The best shape of cluster for the ionic t–V model on the square lattice of staggered dimers at n = 1/2

Spinless fermions move on an infinite two-dimensional lattice with sites A and B in each cell. Each cell's bonds, with the far end's cell offset in brackets, are of three types:
  α (dimers): A–B, with t = 1, V = 1.5
  β (between dimers): B–A(1,0), B–A(0,1), with t = 0.8, V = 1.2
  γ (between dimers): B–A(1,1), with t = 0.8, V = 1.2
Each site has four bonds.

  H = Σ_bonds [−t T_ij + V q_i q_j] + Σ_sites ε q_i,

with T_ij = c†_i c_j + h.c. and q_i = n_i − ½. Here ε = 0.25 on A; ε = −0.25 on B. There are n = 1/2 fermions per site, or 1 per cell, and e is the ground-state energy per site.

Which of these clusters of seven sites gives the highest lower bound on e? Sites are named by position, so B10 is site B of cell (1,0).
  (a) B02 A03 B03 B10 B11 A12 A21
  (b) A00 B00 A11 B11 A12 B21 A22
  (c) A00 B00 B01 A11 A12 B12 A22
  (d) B00 B01 A02 A11 B11 A21 B21
  (e) A01 B01 A02 A10 B10 A11 A12
  (f) B00 A11 B11 A12 B12 A22 B22
  (g) A00 B00 A01 B01 A11 B11 A12
  (h) A00 B00 A01 B01 A10 B10 A11
  (i) B00 A01 B01 A10 B10 A11 B11

Bounds are rounded outwards (lower ones down, upper ones up). Gaps come from the printed numbers.

Averaging a ground state over the lattice's symmetries keeps its energy and gives equivalent terms equal means. So if a cluster operator h has the same total coefficient, for each type of term, as one cell of H − μ Σ q_i, then 2e = ⟨h⟩, which is at least the lowest level λ of h over all sectors of particle number. Each bound has its own best μ, and a cluster's means refer to a mixture of the lowest states of h with the right density. A cell has one α bond, two β bonds and one γ bond, so with the sites numbered as listed, equal weights are:
cluster | bonds | shape | weight of a bond (α, β, γ) | of a site (A, B)
(a) | α 23, β 12 16 56 57, γ 47 | path | 1, 1/2, 1 | 1/3, 1/4
(b) | α 12 34, β 45 67, γ 23 47 | tree | 1/2, 1, 1/2 | 1/4, 1/3
(c) | α 12 56, β 34 67, γ 24 35 | path | 1/2, 1, 1/2 | 1/4, 1/3
(d) | α 45 67, β 23 24 56, γ 14 | tree | 1/2, 2/3, 1 | 1/3, 1/4
(e) | α 12 45, β 23 26 56, γ 27 | tree | 1/2, 2/3, 1 | 1/5, 1/2
(f) | α 23 45 67, β 34 56, γ 12 36 | 4-ring, three dangling sites | 1/3, 1, 1/2 | 1/3, 1/4
(g) | α 12 34 56, β 23 45 67, γ 25 47 | two 4-rings, one dangling site | 1/3, 2/3, 1/2 | 1/4, 1/3
(h) | α 12 34 56, β 23 25 47 67, γ 27 | two 4-rings, one dangling site | 1/3, 1/2, 1 | 1/4, 1/3
(i) | α 23 45 67, β 12 14 36 56, γ 16 | two 4-rings, one dangling site | 1/3, 1/2, 1 | 1/3, 1/4

Upper bounds come from trial states. Uncorrelated sites, filled at random so as to minimize just the on-site terms, have energy −0.7625. A Hartree–Fock state with about equal densities on equivalent sites gives e ≤ −1.0443. Separate strips holding 9/10 of the bonds, in matrix-product states of bond dimension 50, give e ≤ −1.0215. A gap is the distance from a lower bound to −1.0443, relative to the energy −0.7625 + 1.0443 = 0.2818 gained over the uncorrelated sites.

Each bound is at its best μ. N lists the particle numbers in one optimal mixture, with uncertified probabilities.
cluster | equal weights | optimized weights | gap | N | seconds
(a) | −1.6764 | −1.5710 | 187% | 3 (0.42), 4 (0.58) | 0.1
(b) | −1.6052 | −1.3474 | 108% | 1 (0.02), 2 (0.13), 3 (0.36), 4 (0.44), 5 (0.04), 6 (0.01) | 0.1
(c) | −1.5925 | −1.4963 | 160% | 3 (0.61), 4 (0.39) | <0.1
(d) | −1.4995 | −1.3141 | 96% | 3 (0.36), 4 (0.64) | 0.1
(e) | −1.2751 | −1.1557 | 40% | 1 (0.03), 2 (0.61), 3 (0.04), 4 (0.02), 5 (0.29), 6 (0.01) | 0.1
(f) | −1.4546 | −1.2470 | 72% | 3 (0.20), 4 (0.80) | 0.1
(g) | −1.2507 | −1.2177 | 62% | 3 (0.82), 4 (0.18) | 0.1
(h) | −1.1884 | −1.1261 | 29% | 3 (0.82), 4 (0.13), 5 (0.02), 6 (0.03) | 0.1
(i) | −1.1884 | −1.1261 | 29% | 1 (0.03), 2 (0.02), 3 (0.13), 4 (0.82) | 0.1

Clusters (h) and (i) tie for best either way. Reweighting helps (b) most, by 0.2578.

The weights of (a), at μ = −0.61, round to
  h = −T_23 − 0.81 T_12 − 0.07 T_16 − 0.07 T_56 − 0.65 T_57 − 0.8 T_47 + 1.5 q_2 q_3 + 1.2 q_1 q_2 + 0.12 q_1 q_6 + 0.11 q_5 q_6 + 0.97 q_5 q_7 + 1.2 q_4 q_7 + 0.47 q_2 + 0.02 q_6 + 0.37 q_7 + 0.08 q_1 + 0.12 q_3 + 0.1 q_4 + 0.06 q_5.
With 0, 1, 2, … fermions the lowest levels are about 0.66, −1.37, −3.02, −3.142, −3.142, −2.98, −0.82, 1.88. The proved minimum gives e ≥ −3.1423/2 ≥ −1.5712. A separate certificate, not shown, has less rounded coefficients, and its own minimum over all particle numbers gives −1.5710.

For (h), at μ = 1.14, h is the sum over rows of the coefficient times the average of the operators.
operators | equal share | mean at equal shares (uncertified) | optimized coefficient, rounded
T_ij on α bonds, total −1:
  T_12 | 1/3 | 0.34 | −0.77
  T_34, T_56 | 2/3 | 0.55 | −0.23
T_ij on β bonds, total −1.6:
  T_23, T_25 | 1/2 | 0.25 | −1.39
  T_47, T_67 | 1/2 | 0.30 | −0.21
q_i q_j on α bonds, total 1.5:
  q_1 q_2 | 1/3 | −0.13 | 1.47
  q_3 q_4, q_5 q_6 | 2/3 | −0.21 | 0.03
q_i q_j on β bonds, total 2.4:
  q_2 q_3, q_2 q_5 | 1/2 | −0.14 | 2.41
  q_4 q_7, q_6 q_7 | 1/2 | −0.15 | −0.01
q_i on A, total −0.89:
  q_1 | 1/4 | −0.30 | −0.3
  q_3, q_5 | 1/2 | −0.38 | −0.39
  q_7 | 1/4 | −0.33 | −0.2
q_i on B, total −1.39:
  q_2 | 1/3 | 0.31 | −1.27
  q_4, q_6 | 2/3 | 0.36 | −0.12
The terms that leave no choice add −0.8 T_27 + 1.2 q_2 q_7.
The levels are about 2.41, −2.01, −2.14, −2.252, −2.252, −2.253, −2.254, 0.13. The proved minimum gives e ≥ −2.2543/2 ≥ −1.1272. A separate certificate with less rounded coefficients gives −1.1261. Equal weights let ⟨T_34⟩ exceed ⟨T_12⟩ by 0.21, and the optimum brings both to about 0.48.

The gap 0.0818 of (h) splits among the terms of H by the difference of their uncertified means:
term | coefficient per site | mean in the bound | in the best trial state | part of the gap
T_ij on α bonds | −0.5 | 0.4771 | 0.3690 | 0.054
T_ij on β bonds | −0.8 | 0.3561 | 0.2499 | 0.085
T_ij on γ bonds | −0.4 | 0.3838 | 0.2499 | 0.054
q_i q_j on α bonds | 0.75 | −0.1689 | −0.1935 | −0.018
q_i q_j on β bonds | 1.2 | −0.1436 | −0.1750 | −0.038
q_i q_j on γ bonds | 0.6 | −0.1469 | −0.1750 | −0.017
q_i on A | 0.125 | −0.2479 | −0.3993 | −0.019
q_i on B | −0.125 | 0.2479 | 0.3993 | −0.019

Two shapes can share H, each adding its own λ. Pairing (h) with (a), (b), (c), (d), (e), (f), (g) or (i) gains nothing at this precision.

Result: −1.1261 ≤ e ≤ −1.0443, a gap of 29%. The lower bound comes from the separate certificate for cluster (h).

With V set to zero, the optimized bounds become (a) −1.2041, (b) −1.0323, (c) −1.1532, (d) −1.0225, (e) −0.8635, (f) −0.8936, (g) −0.8774, (h) −0.8635 and (i) −0.8635, so now (e), (h) and (i) tie for best.